(s + d)⊗h pseudo-Jahn–Teller model with anharmonicity: bounds on ⟨σz⟩

A level |s⟩ (σz = −1) and five degenerate levels |i⟩ (σz = +1) are mixed by five degenerate vibrations aᵢ. Their number of quanta, N = Σaᵢ†aᵢ, has no cut-off, and in units of one quantum
H = N + 1.5σz + 0.05N(N − 1) + 0.6Σᵢ(|s⟩⟨i| + |i⟩⟨s|)(aᵢ + aᵢ†).
Enclose ⟨σz⟩ in the lowest of the states that H connects to |s⟩ with no quanta.

Bounds are rounded outwards (lower ones down, upper ones up), and pivots are rounded down. Widths come from the printed numbers.

Rotations and reflections leave one state for each N: (Σaᵢ†²)ʲ on the starting state for N = 2j, and Σaᵢ†|i⟩⟨s| on that for N = 2j+1. Raising an |s⟩ state gives Σaᵢaᵢ† = N + 5 as the squared norm, and lowering it gives N. In this chain d(n) = ⟨n|H|n⟩ and β(n) = ⟨n−1|H|n⟩², counting sites from 0.
d(2j) = 2j − 1.5 + 0.05(2j)(2j−1) = 0.2j² + 1.9j − 1.5, β(2j) = 0.36(2j).
d(2j+1) = (2j+1) + 1.5 + 0.05(2j+1)(2j) = 0.2j² + 2.1j + 2.5, β(2j+1) = 0.36(2j+5).
Thus d = −1.5, 2.5, 0.6, 4.8, 3.1, 7.5, 6, 10.6, … and β = 0, 1.8, 0.72, 2.52, 1.44, 3.24, 2.16, 3.96, ….

The lowest state is a trial state for H + εσz, whose lowest level therefore obeys E(ε) ≤ E(0) + ε⟨σz⟩. So E(0) is needed from above, and E(±ε) from below. The state ψ = (100, −33, 13, −3, 1) has Σψ² = 11268 and Σdψ² = −15000 + 2722.5 + 101.4 + 43.2 + 3.1 = −12129.8, and the links subtract 2(3300√1.8 + 429√0.72 + 39√2.52 + 3√1.44) ≥ 9713.8, so ⟨H⟩ ≤ (−12129.8 − 9713.8)/11268 ≤ −1.9385. Its own value of σz, (−10000 + 1089 − 169 + 9 − 1)/11268 ≈ −0.805, is no bound.

For ε = 0.05, d(2j) = 0.2j² + 1.9j − 1.55 and d(2j+1) = 0.2j² + 2.1j + 2.55. For any weight q > 0, a link can lower the energy by at most qψ(n)² + (β/q)ψ(n−1)², by a completed square. So H ≥ diag R, with R(n) = d(n) − q(n) − β(n+1)/q(n+1) and q(0) = 0. The weights q(2j) = 0.9(2j) and q(2j+1) = 0.9(2j+5) give
R(2j) = 0.2j² + 1.9j − 1.55 − 0.9(2j) − 0.4 = 0.2j² + 0.1j − 1.95,
R(2j+1) = 0.2j² + 2.1j + 2.55 − 0.9(2j+5) − 0.4 = 0.2j² + 0.3j − 2.35.
Beyond site 4, R(n) ≥ R(5) = −0.95 ≥ x = −1.9794, so there the pivots of H − x, eliminated inwards by p(n) = d(n) − x − β(n+1)/p(n+1), are at least q(n). From q(5) = 8.1, rounding down:
p(4): 5.0294 − 3.24/8.1 → 4.6294
p(3): 6.8294 − 1.44/4.6294 → 6.5183
p(2): 2.5294 − 2.52/6.5183 → 2.1427
p(1): 4.5294 − 0.72/2.1427 → 4.1933
p(0): 0.4294 − 1.8/4.1933 → 0.0001
All are positive, so E(0.05) ≥ −1.9794.

For ε = −0.05, d(2j) = 0.2j² + 1.9j − 1.45 and d(2j+1) = 0.2j² + 2.1j + 2.45. The same q gives R(2j) = 0.2j² + 0.1j − 1.85 and R(2j+1) = 0.2j² + 0.3j − 2.45. Beyond site 4, R(n) ≥ R(5) = −1.05 ≥ x = −1.8986, and from q(5) = 8.1:
p(4): 5.0486 − 3.24/8.1 → 4.6486
p(3): 6.6486 − 1.44/4.6486 → 6.3388
p(2): 2.5486 − 2.52/6.3388 → 2.151
p(1): 4.3486 − 0.72/2.151 → 4.0138
p(0): 0.4486 − 1.8/4.0138 → 0.0001
So E(−0.05) ≥ −1.8986.

Hence ⟨σz⟩ ≥ (−1.9794 + 1.9385)/0.05 = −0.818 and ⟨σz⟩ ≤ (−1.9385 + 1.8986)/0.05 = −0.798. With more digits in the energies:
last site kept | ε | lower | upper | width/range of σz
2 | ±0.1 | −0.87 | 0.67 | 0.77
2 | ±0.01 | −1.32 | −0.30 | 0.51
2 | ±0.001 | −5.9 | 4.3 | 5.1
4 | ±0.1 | −0.816 | −0.800 | 0.0080
4 | ±0.01 | −0.8111 | −0.8051 | 0.0030
4 | ±0.001 | −0.831 | −0.785 | 0.023
7 | ±0.1 | −0.816 | −0.800 | 0.0080
7 | ±0.01 | −0.8089 | −0.8073 | 8.0e-4
7 | ±0.001 | −0.80816 | −0.80800 | 8.0e-5

The curvature −E″(0) ≈ 0.15 adds about 0.15|ε| to the width at small ε, while errors in the energies are divided by |ε|. From the row with last site 7 and ε = ±0.001, −0.80816 ≤ ⟨σz⟩ ≤ −0.80800.